Local energies for Rydberg atoms with blockade on a wheel with six spokes

The bonds ⟨ij⟩ are 1–2, 1–6, 1–7, 2–3, 2–7, 3–4, 3–7, 4–5, 4–7, 5–6, 5–7, 6–7. Each atom is 0 or 1 (excited, at energy δ), and bonded atoms are never both excited. Each allowed flip has amplitude −g. Enclose the lowest eigenvalue E₀ for
  (a) g = 3; δ = −1
  (b) g = 1; δ = −4
  (c) g = 3 on site 7 and 2 elsewhere; δ = −2

Bounds are rounded outwards (lower ones down, upper ones up). Percentages come from the rounded numbers as printed.

(a) No off-diagonal element is positive, so by Perron–Frobenius some ground state is nonnegative and has every symmetry. Up to the site permutations (1 2 3 4 5 6) and (1 3)(4 6), the amplitudes (with their weights) are ψ₁ on 0000000 (1), ψ₂ on 1000000 (6), ψ₃ on 0000001 (1), ψ₄ on 1010000 (6), ψ₅ on 1001000 (3), ψ₆ on 1010100 (2). The weight w counts the configurations that share an amplitude. H is symmetric for the squared norm Σ wψ², and ⟨H⟩ = Σ wψ(Hψ)/Σ wψ². On the amplitudes, H acts as
  (Hψ)₁ = −18ψ₂ − 3ψ₃
  (Hψ)₂ = −3ψ₁ − ψ₂ − 6ψ₄ − 3ψ₅
  (Hψ)₃ = −3ψ₁ − ψ₃
  (Hψ)₄ = −6ψ₂ − 2ψ₄ − 3ψ₆
  (Hψ)₅ = −6ψ₂ − 2ψ₅
  (Hψ)₆ = −9ψ₄ − 3ψ₆
The row sums are −21, −13, −4, −11, −8, −12, so E₀ ≥ −21 (Gershgorin).

For any positive ψ, the lowest level is a weighted average of the entry-by-entry ratios Hψ/ψ, as the overlap of ψ with that nonnegative ground state shows. So the least ratio is a lower bound (Barta), while ⟨H⟩ is an upper bound. ψ = (6, 4, 2, 3, 3, 3) gives Hψ = (−78, −49, −20, −39, −30, −36), with ratios −13, −12.25, −10, −13, −10, −12. The least gives E₀ ≥ −13, and ⟨H⟩ = (−468 − 1176 − 40 − 702 − 270 − 216)/(36 + 96 + 4 + 54 + 27 + 18) = −2872/235 ≤ −12.2212.

ψ = (8, 5, 3, 4, 3, 4) gives Hψ = (−99, −62, −27, −50, −36, −48), with ratios −12.375, −12.4, −9, −12.5, −12, −12. The least gives E₀ ≥ −25/2 = −12.5, and ⟨H⟩ = (−792 − 1860 − 81 − 1200 − 324 − 384)/(64 + 150 + 9 + 96 + 27 + 32) = −221/18 ≤ −12.2777.

ψ = (75, 48, 20, 39, 28, 38) gives Hψ = (−924, −591, −245, −480, −344, −465), with ratios of about −12.32, −12.31, −12.25, −12.31, −12.29, −12.24. The least gives E₀ ≥ −12.32, and ⟨H⟩ = (−69300 − 170208 − 4900 − 112320 − 28896 − 35340)/(5625 + 13824 + 400 + 9126 + 2352 + 2888) ≤ −12.3034.

Hence −12.32 ≤ E₀ ≤ −12.3034, a gap of 0.18% of the trial energy's depth below the best unsymmetrized configuration (at −3). Numerically (uncertified) E₀ ≈ −12.3036, so the lower bound has 99% of the slack.

(b) Now
  (Hψ)₁ = −6ψ₂ − ψ₃
  (Hψ)₂ = −ψ₁ − 4ψ₂ − 2ψ₄ − ψ₅
  (Hψ)₃ = −ψ₁ − 4ψ₃
  (Hψ)₄ = −2ψ₂ − 8ψ₄ − ψ₆
  (Hψ)₅ = −2ψ₂ − 8ψ₅
  (Hψ)₆ = −3ψ₄ − 12ψ₆
The row sums are −7, −8, −5, −11, −10, −15, so E₀ ≥ −15.

ψ = (1, 1, 1, 1, 1, 3) gives Hψ = (−7, −8, −5, −13, −10, −39), with ratios −7, −8, −5, −13, −10, −13. The least gives E₀ ≥ −13, and ⟨H⟩ = (−7 − 48 − 5 − 78 − 30 − 234)/(1 + 6 + 1 + 6 + 3 + 18) = −402/35 ≤ −11.4857.

ψ = (1, 1, 1, 3, 1, 12) gives Hψ = (−7, −12, −5, −38, −10, −153), with ratios of about −7, −12, −5, −12.67, −10, −12.75. The least gives E₀ ≥ −51/4 = −12.75, and ⟨H⟩ = (−7 − 72 − 5 − 684 − 30 − 3672)/(1 + 6 + 1 + 54 + 3 + 288) = −4470/353 ≤ −12.6628.

ψ = (3, 5, 1, 18, 3, 75) gives Hψ = (−31, −62, −7, −229, −34, −954), with ratios of about −10.33, −12.4, −7, −12.72, −11.33, −12.72. The least gives E₀ ≥ −229/18 ≥ −12.7223, and ⟨H⟩ = (−93 − 1860 − 7 − 24732 − 306 − 143100)/(9 + 150 + 1 + 1944 + 27 + 11250) ≤ −12.7119.

Hence −12.7223 ≤ E₀ ≤ −12.7119, a gap of 1.5% of the trial energy's depth below the best unsymmetrized configuration (at −12). Numerically E₀ ≈ −12.7139, so the lower bound has 81% of the slack.

(c) Now
  (Hψ)₁ = −12ψ₂ − 3ψ₃
  (Hψ)₂ = −2ψ₁ − 2ψ₂ − 4ψ₄ − 2ψ₅
  (Hψ)₃ = −3ψ₁ − 2ψ₃
  (Hψ)₄ = −4ψ₂ − 4ψ₄ − 2ψ₆
  (Hψ)₅ = −4ψ₂ − 4ψ₅
  (Hψ)₆ = −6ψ₄ − 6ψ₆
The row sums are −15, −10, −5, −10, −8, −12, so E₀ ≥ −15.

ψ = (4, 3, 2, 3, 2, 4) gives Hψ = (−42, −30, −16, −32, −20, −42), with ratios of about −10.5, −10, −8, −10.67, −10, −10.5. The least gives E₀ ≥ −32/3 ≥ −10.6667, and ⟨H⟩ = (−168 − 540 − 32 − 576 − 120 − 336)/(16 + 54 + 4 + 54 + 12 + 32) = −443/43 ≤ −10.3023.

ψ = (13, 10, 5, 11, 7, 15) gives Hψ = (−135, −104, −49, −114, −68, −156), with ratios of about −10.38, −10.4, −9.8, −10.36, −9.71, −10.4. The least gives E₀ ≥ −52/5 = −10.4, and ⟨H⟩ = (−1755 − 6240 − 245 − 7524 − 1428 − 4680)/(169 + 600 + 25 + 726 + 147 + 450) ≤ −10.3316.

ψ = (68, 52, 25, 58, 33, 80) gives Hψ = (−699, −538, −254, −600, −340, −828), with ratios of about −10.28, −10.35, −10.16, −10.34, −10.30, −10.35. The least gives E₀ ≥ −10.35, and ⟨H⟩ = (−47532 − 167856 − 6350 − 208800 − 33660 − 132480)/(4624 + 16224 + 625 + 20184 + 3267 + 12800) ≤ −10.3367.

Hence −10.35 ≤ E₀ ≤ −10.3367, a gap of 0.31% of the trial energy's depth below the best unsymmetrized configuration (at −6). Numerically E₀ ≈ −10.3369, so the lower bound has 98% of the slack.